The head of the 1 ← 0 band of ²³Na¹²⁰Sn

For the ⁴Σ⁻ state of ²³Na¹²⁰Sn, with electron spin ignored, let ρ = r/(2.908 Å) > 0 be the scaled bond length and z = 1 − 1/ρ. At rotational quantum number J, in cm⁻¹,

H_J = 0.1033(−d²/dρ² + J(J + 1)/ρ²) + V, V = 86300z² − 59000z³ − 76000z⁴ − 195000z⁵ + 2200000z⁶.

The constant B = 0.1033 belongs to the reduced mass 19.291 u. V was fitted to CCSD(T)/def2-TZVPP energies from 2.58 to 3.50 Å (rms error 0.8 cm⁻¹ about its unrounded minimum) and made to keep a single well outside that range; the rounded numbers define H_J.

Its eigenvalues are E(v, J), v = 0, 1, …. The R branch has lines R(J) = E(1, J + 1) − E(0, J). Find a J at which they stop rising and turn back, and prove it. All claims are about this model, not about experiment.

Bounds, including derived ones, are rounded outwards (lower ones down, upper ones up). Widths come from the rounded bounds, not all of which are printed.

An uncertified grid solution has rotational constants B₀ = 0.1030132 and B₁ = 0.1024376. With m = J + 1 the lines are then near 187.36 + 0.2054508m − 0.0005756m², highest at J ≈ 177.47. The centrifugal term −4Dm³, with D = 0.1033²/86300 = 1.24×10⁻⁷, moves this to 148.6, and the grid's own lines peak at J = 148. A proof needs opposite signs for

R(148) − R(147) = E(1, 149) − E(1, 148) − E(0, 148) + E(0, 147),
R(149) − R(148) = E(1, 150) − E(1, 149) − E(0, 149) + E(0, 148).

Upper bounds alone decide neither. Sharp lower bounds up to v = 1 need a rough one on v = 2. Sturm's theorem gives V ≥ 70000(z + 0.004)² − 7 on z < 1. This Kratzer potential has the exact levels 70000·1.004²·(1 − g/n²) − 7, with g = 70000/0.1033 = 677637.948 and n = v + ½ + √(g + (J + ½)²). Hence E(2, 147) ≥ 2594.8 (n = 838.797912), E(2, 148) ≥ 2623.5 (n = 838.974864), E(2, 149) ≥ 2652.3 (n = 839.152973) and E(2, 150) ≥ 2681.3 (n = 839.332240).

At J = 149, the 2 functions ρ^(897.1 + k) exp(−870ρ), k = 0, 1, have Ritz values θ = 2335.259, 2509.716, rounded up. The residuals (H − θᵢ)φᵢ of the Ritz vectors have the Gram matrix

G ≈ [4.037, −0.5474; −0.5474, 15.48].

The distances to 2652.3 are d = 317.0, 142.6. Lehmann's lower bounds are the eigenvalues of the matrix form of Temple's formula,

θᵢδᵢⱼ − Gᵢⱼ/√(dᵢdⱼ) ≈ [2335.246, 0.003; 0.003, 2509.607],

namely E(0, 149) ≥ 2335.245 and E(1, 149) ≥ 2509.607.

The table's first two rows take their upper bounds from ρ^897.1 to ρ^898.1, times exp(−870ρ), and each later row adds one power at either end. Widths of enclosures are relative to 2B = 0.2066, the spacing of lines near the band's origin. Bounds that are not printed are kept to 7 decimals. Lehmann's times leave out optimizing the Kratzer potential and the exponents.

lower bounds | width of E(0, 149) | width of E(1, 149) | R(148) − R(147) | R(149) − R(148) | time
Kratzer | 3730% | 9420% | [−28, 28] | [−28, 28] | 200 ms
Lehmann, 2 functions | 6.8% | 53% | [−0.14, 0.13] | [−0.13, 0.15] | 30 ms
Lehmann, 4 functions | 0.023% | 52% | [−0.11, 0.11] | [−0.11, 0.11] | 30 ms
Lehmann, 6 functions | 0.0011% | 0.016% | [0.000503, 0.000577] | [−0.001109, −0.001040] | 30 ms
Lehmann, 8 functions | 4.8×10⁻⁵% | 0.00073% | [0.0005371, 0.0005400] | [−0.0010773, −0.0010738] | 30 ms

Both signs are first decided with 6 functions. The last row gives

J | E(0, J) | E(1, J + 1) | R(J)
147 | [2277.2668591, 2277.2668592] | [2480.7801501, 2480.7801513] | [203.5132909, 203.5132922]
148 | [2306.1719527, 2306.1719528] | [2509.6857821, 2509.6857836] | [203.5138293, 203.5138309]
149 | [2335.2509056, 2335.2509057] | [2538.7636593, 2538.7636611] | [203.5127536, 203.5127555]

So the R branch of ²³Na¹²⁰Sn turns back at J = 148, about 16.2 cm⁻¹ above the band's origin. The rigid estimate 177.47 is 29 lines too late, and the corrected one, 148.6, is 1 line too late.

Gaps and ratios use the printed bounds unless stated. Intermediate decimals and uncertified values are each rounded from full precision, but the formula for the lines and both estimates of J use the printed constants.